Sums of squares for the XXZ chain in a longitudinal field

Each site n ∈ ℤ has a spin ½, with Pauli matrices Xₙ, Yₙ, Zₙ, and

H = Σₙ [XₙXₙ₊₁ + YₙYₙ₊₁ + 0.75 ZₙZₙ₊₁ − 2 Zₙ].

Bound the ground-state energy per site, e, by writing H as a constant plus squares.

Bounds are rounded outwards (lower ones down, upper ones up). Gaps come from the printed numbers.

Term by term, e ≥ −4.75. Anticommuting terms do better: (X₁X₂ + Y₂Y₃ − 2Z₂)² = 6, which leaves 0.75Z₁Z₂, so e ≥ −√6 − 0.75 ≥ −3.200.

A square A†A has a nonnegative mean, and a Pauli string's lies in [−1, 1]. Write ≃ for equality once summed over translates.
A = 4Z₃ + 3X₂X₃ + 5iX₂Y₃ − 5Y₂Y₃ − 4Y₁Y₃ has A†A = 91 − 50Z₂ − 30Z₃ + 40Y₁Y₂ + 40X₂X₃ + 30Z₂Z₃ ≃ 91 − 80Z₁ + 40X₁X₂ + 40Y₁Y₂ + 30Z₁Z₂.
The summand of H is then ≃ 0.025 A†A − 2.275, so e ≥ −2.275.

A better choice:
B = 1 − 7Z₂ − 10X₁X₂ − 11iX₁Y₂ + 7Z₁Z₂ + Y₂Y₃ − 6X₁X₃ − 6iX₁Y₃ has B†B = 393 − 98Z₁ − 234Z₂ − 72Z₃ + 134X₁X₂ + 140Y₁Y₂ + 14Z₁Z₂ + 120X₂X₃ + 134Y₂Y₃ − 12X₁X₃ + 84X₁Z₂X₃ + 84Y₁Z₂Y₃ ≃ 393 − 404Z₁ + 254X₁X₂ + 274Y₁Y₂ + 14Z₁Z₂ − 12X₁X₃ + 84X₁Z₂X₃ + 84Y₁Z₂Y₃.
C = 5 − 5Z₂ − 4Z₃ − 2iX₁Y₂ + X₂X₃ + Y₂Y₃ + 3Z₂Z₃ − iX₁Y₃ has C†C = 82 − 74Z₂ − 70Z₃ + 20X₁X₂ + 4X₂X₃ + 8Y₂Y₃ + 68Z₂Z₃ + 8X₁X₃ − 10X₁X₂Z₃ − 2X₁Z₂X₃ ≃ 82 − 144Z₁ + 24X₁X₂ + 8Y₁Y₂ + 68Z₁Z₂ + 8X₁X₃ − 10X₁X₂Z₃ − 2X₁Z₂X₃.
D = 4 − 3Z₂ − 2Z₃ + 2X₁X₂ + X₂X₃ + Y₂Y₃ + 2Z₂Z₃ + X₁X₃ has D†D = 40 − 32Z₂ − 28Z₃ + 18X₁X₂ + 8X₂X₃ + 4Y₂Y₃ + 26Z₂Z₃ + 12X₁X₃ − 8X₁X₂Z₃ − 6X₁Z₂X₃ ≃ 40 − 60Z₁ + 26X₁X₂ + 4Y₁Y₂ + 26Z₁Z₂ + 12X₁X₃ − 8X₁X₂Z₃ − 6X₁Z₂X₃.
E = 11Z₂ + 6Z₃ + 2X₁X₂ − 8X₂X₃ + 6Y₂Y₃ − 3Z₂Z₃ − 6X₁X₃ + iX₁Y₃ + 9Z₂Y₃Y₄ has E†E = 388 − 36Z₂ − 54Z₃ + 96X₁X₂ + 12X₂X₃ − 48Y₂Y₃ + 228Z₂Z₃ + 198Y₃Y₄ − 20X₁X₃ + 40X₁X₂Z₃ − 138X₁Z₂X₃ − 144Y₂Z₃Y₄ ≃ 388 − 90Z₁ + 108X₁X₂ + 150Y₁Y₂ + 228Z₁Z₂ − 20X₁X₃ + 40X₁X₂Z₃ − 138X₁Z₂X₃ − 144Y₁Z₂Y₃.
The summand of H is then ≃ 0.00266 B†B + 0.0047 C†C + 0.0019 D†D + 0.00151 E†E − 2.09266 + 0.00134 Z₁ − 0.00092 X₁X₂ − 0.00054 Y₁Y₂ − 0.00052 Z₁Z₂ + 0.00172 X₁X₃ + 0.0018 X₁X₂Z₃ + 0.00574 X₁Z₂X₃ − 0.006 Y₁Z₂Y₃, so e ≥ −2.11124, after subtracting the sizes of the leftover strings.

Matrix-product states of bond dimension χ give e ≤ −1.911 (χ = 2), −1.936 (χ = 4), −1.939 (χ = 8) and −1.940 (χ = 16 to 32). From its unrounded means, the best has ⟨B†B⟩ = 9.7, ⟨C†C⟩ = 5.3, ⟨D†D⟩ = 2.5 and ⟨E†E⟩ = 63.5. With their weights these contribute 0.026 + 0.025 + 0.005 + 0.096 = 0.152 to its excess of about 0.171 over −2.11124, and the leftover strings the rest. The best product state found has −1.571, which puts the correlation energy at about 0.369. Gaps to −1.940 below are fractions of that.

A semidefinite program finds the best squares built from all strings, of limited length, in a window of sites, with leftover terms of H bounded by their size:

most factors | most sites spanned | window | strings | e ≥ | gap | time
1 | 1 | 4 | 13 | −2.75001 | 220% | 0.01 s
1 | 1 | 12 | 37 | −2.75001 | 220% | 0.02 s
2 | 2 | 4 | 40 | −2.044 | 28% | 0.02 s
2 | 2 | 10 | 112 | −1.991 | 14% | 0.09 s
2 | 3 | 6 | 100 | −2.010 | 19% | 0.07 s
3 | 3 | 4 | 112 | −2.044 | 28% | 0.05 s
3 | 3 | 6 | 208 | −2.010 | 19% | 0.4 s
2 | 3 | 10 | 184 | −1.972 | 8.7% | 0.4 s
3 | 3 | 8 | 304 | −1.977 | 10% | 3 s
3 | 4 | 6 | 397 | −2.010 | 19% | 2 s

So −1.972 ≤ e ≤ −1.940. The lower bound comes from the row (2, 3, 10), by a separate certificate that is not printed. The row (2, 3, 10) falls from −1.972 to −1.980 when the squares may not use Zₙ anywhere, −1.978 without YₙXₙ₊₁, −1.978 without XₙYₙ₊₁, −1.976 without Xₙ, −1.976 without Yₙ, −1.975 without ZₙXₙ₊₁, −1.975 without YₙZₙ₊₁ and −1.974 without the identity. Other strings, which it uses no more than these, were not tested.

uncertified mean | best row's optimum | trial state
XₙXₙ₊₁ | −0.560 | −0.543
YₙYₙ₊₁ | −0.560 | −0.543
ZₙZₙ₊₁ | −0.283 | −0.262
Zₙ | 0.319 | 0.329
XₙXₙ₊₂ | 0.352 | 0.327
XₙXₙ₊₁Zₙ₊₂ | −0.389 | −0.374
XₙZₙ₊₁Xₙ₊₂ | 0.285 | 0.261
YₙZₙ₊₁Yₙ₊₂ | 0.285 | 0.260